A sum of squares for a compass model in a field on a triangle

Each site has a spin ½ with Pauli matrices X, Y, Z, and a string is a product of these. Enclose the lowest eigenvalue E₀ of
  (a) H = −Z₁Z₂ − X₁X₃ − Y₂Y₃ − 2Y₁ − 2Y₂ − 2Y₃
  (b) H = −3Z₁Z₂ − 3X₁X₃ − 3Y₂Y₃ − 2Y₁ − 2Y₂ − 2Y₃
  (c) H = −X₁X₂ − Z₁Z₃ − Y₂Y₃ − Y₁ − Y₂ − Y₃

Bounds are rounded outwards (lower ones down, upper ones up). Unless stated otherwise, percentages come from the rounded numbers as printed.

(a) Giving each term its own lowest eigenvalue, E₀ ≥ −9. The aim is to write the energy as a constant plus squares A†A, whose means cannot be negative. In A†A, two strings with real coefficients leave a cross term only if they commute, and a relative factor i reverses that. Take
  A₁ = 1 − 5X₁X₃ + 2iZ₁X₃ − iY₁Z₂X₃ + 3iX₁Y₂Z₃
    A₁†A₁ = 40 − 10X₁X₃ − 20Y₁ − 10Z₁Z₂ − 30Y₂Y₃ + 12Y₁Y₂Y₃
  A₂ = 1 + Y₂Y₃ − Y₂ − Y₃
    A₂² = 4 + 4Y₂Y₃ − 4Y₂ − 4Y₃
Let W = A₁†A₁ + 5A₂², and compare it with the energy term by term:
operator | coefficient in W | in 10H
Z₁Z₂ | −10 | −10
X₁X₃ | −10 | −10
Y₂Y₃ | −30 + 5·4 = −10 | −10
Y₁ | −20 | −20
Y₂ | 5·(−4) = −20 | −20
Y₃ | 5·(−4) = −20 | −20
Y₁Y₂Y₃ | 12 | 0
1 | 40 + 5·4 = 60 | 0
So 10H = W − 60 − 12Y₁Y₂Y₃. As ⟨W⟩ ≥ 0 and no string's mean exceeds 1 in size, E₀ ≥ (−60 − 12)/10 = −36/5 = −7.2.

For an upper bound, take the state (unnormalized, with Z = 1 on ↑):
  −5i|↑↑↑⟩ + 6|↑↑↓⟩ + 4|↑↓↑⟩ + 5i|↑↓↓⟩ + 5|↓↑↑⟩ + 4i|↓↑↓⟩ + 6i|↓↓↑⟩ − 5|↓↓↓⟩ on sites 1, 2 and 3, with ⟨Y₁⟩ = ⟨Y₂Y₃⟩ = 49/51, ⟨Y₂⟩ = ⟨Y₃⟩ = 50/51, ⟨X₁X₃⟩ = ⟨Z₁Z₂⟩ = 10/51
This gives ⟨H⟩ = −10/51 − 10/51 − 49/51 − 2·(49/51) − 2·(50/51) − 2·(50/51) = −367/51 ≤ −7.1960.

Hence −7.2 ≤ E₀ ≤ −7.1960, a gap of 0.056% of the trial energy's depth below the spectrum's mean (at 0). Numerically (uncertified) E₀ ≈ −7.19615, so the lower bound has 96% of the slack. Of the unrounded lower bound's slack in the ground state, in shares rounded to add up, the squares in turn hold 100%, 0%, and the leftover terms 0%.

(b) Term by term, E₀ ≥ −15. Take
  A₁ = 3 − X₁X₃ + 3Y₂Y₃ − 6Y₃ − iZ₁X₂Y₃
    A₁†A₁ = 56 − 6X₁X₃ + 18Y₂Y₃ − 36Y₃ − 36Y₂ − 6Z₁Z₂
  A₂ = 4 − 10X₁X₃ + 3iZ₁X₃ − 4iY₁Z₂X₃ + 6iX₁Y₂Z₃
    A₂†A₂ = 177 − 80X₁X₃ − 60Y₁ − 80Z₁Z₂ − 120Y₂Y₃ + 36Y₁Y₂Y₃
Let W = 5A₁†A₁ + 3A₂†A₂:
operator | in W | in 90H
Z₁Z₂ | 5·(−6) + 3·(−80) = −270 | −270
X₁X₃ | 5·(−6) + 3·(−80) = −270 | −270
Y₂Y₃ | 5·18 + 3·(−120) = −270 | −270
Y₁ | 3·(−60) = −180 | −180
Y₂ | 5·(−36) = −180 | −180
Y₃ | 5·(−36) = −180 | −180
Y₁Y₂Y₃ | 3·36 = 108 | 0
1 | 5·56 + 3·177 = 811 | 0
So 90H = W − 811 − 108Y₁Y₂Y₃. Thus E₀ ≥ (−811 − 108)/90 = −919/90 ≥ −10.2112.

For an upper bound, take the state:
  −5i|↑↑↑⟩ + 7|↑↑↓⟩ + 3|↑↓↑⟩ + 5i|↑↓↓⟩ + 5|↓↑↑⟩ + 3i|↓↑↓⟩ + 7i|↓↓↑⟩ − 5|↓↓↓⟩ on sites 1, 2 and 3, with ⟨Y₁⟩ = ⟨Y₂Y₃⟩ = 23/27, ⟨Y₂⟩ = ⟨Y₃⟩ = 25/27, ⟨X₁X₃⟩ = ⟨Z₁Z₂⟩ = 10/27
This gives ⟨H⟩ = −3·(10/27) − 3·(10/27) − 3·(23/27) − 2·(23/27) − 2·(25/27) − 2·(25/27) = −275/27 ≤ −10.1851.

Hence −10.2112 ≤ E₀ ≤ −10.1851, a gap of 0.26% of the trial energy's depth below the spectrum's mean (at 0). Numerically E₀ ≈ −10.1854, so the lower bound has 99% of the slack. The squares hold 45%, 55%, and the leftover terms 0%.

(c) Term by term, E₀ ≥ −6. Take
  A₁ = 2 − 6Z₁Z₃ − 3iX₁Z₃ − 3iZ₁Y₂X₃ + 2iY₁X₂Z₃
    A₁†A₁ = 62 − 24Z₁Z₃ − 36Y₁ − 36Y₂Y₃ − 24X₁X₂ + 18Y₁Y₂Y₃
  A₂ = 3 − X₁X₂ − 3Y₂
    A₂² = 19 − 6X₁X₂ − 18Y₂
  A₃ = 3Z₁Z₃ − Y₃ + 3iZ₁X₃
    A₃†A₃ = 19 − 18Y₃ − 6Z₁Z₃
Let W = A₁†A₁ + 2A₂² + 2A₃†A₃:
operator | in W | in 36H
X₁X₂ | −24 + 2·(−6) = −36 | −36
Z₁Z₃ | −24 + 2·(−6) = −36 | −36
Y₂Y₃ | −36 | −36
Y₁ | −36 | −36
Y₂ | 2·(−18) = −36 | −36
Y₃ | 2·(−18) = −36 | −36
Y₁Y₂Y₃ | 18 | 0
1 | 62 + 2·19 + 2·19 = 138 | 0
So 36H = W − 138 − 18Y₁Y₂Y₃. Thus E₀ ≥ (−138 − 18)/36 = −13/3 ≥ −4.3334.

For an upper bound, take the state:
  −3i|↑↑↑⟩ + 2|↑↑↓⟩ + 4|↑↓↑⟩ + 3i|↑↓↓⟩ + 3|↓↑↑⟩ + 4i|↓↑↓⟩ + 2i|↓↓↑⟩ − 3|↓↓↓⟩ on sites 1, 2 and 3, with ⟨Y₁⟩ = ⟨Y₂Y₃⟩ = 17/19, ⟨Y₂⟩ = ⟨Y₃⟩ = 18/19, ⟨X₁X₂⟩ = ⟨Z₁Z₃⟩ = 6/19
This gives ⟨H⟩ = −6/19 − 6/19 − 17/19 − 17/19 − 18/19 − 18/19 = −82/19 ≤ −4.3157.

Hence −4.3334 ≤ E₀ ≤ −4.3157, a gap of 0.41% of the trial energy's depth below the spectrum's mean (at 0). Numerically E₀ ≈ −4.3166, so the lower bound has 95% of the slack. The squares hold 66%, 17%, 17%, and the leftover terms 0%.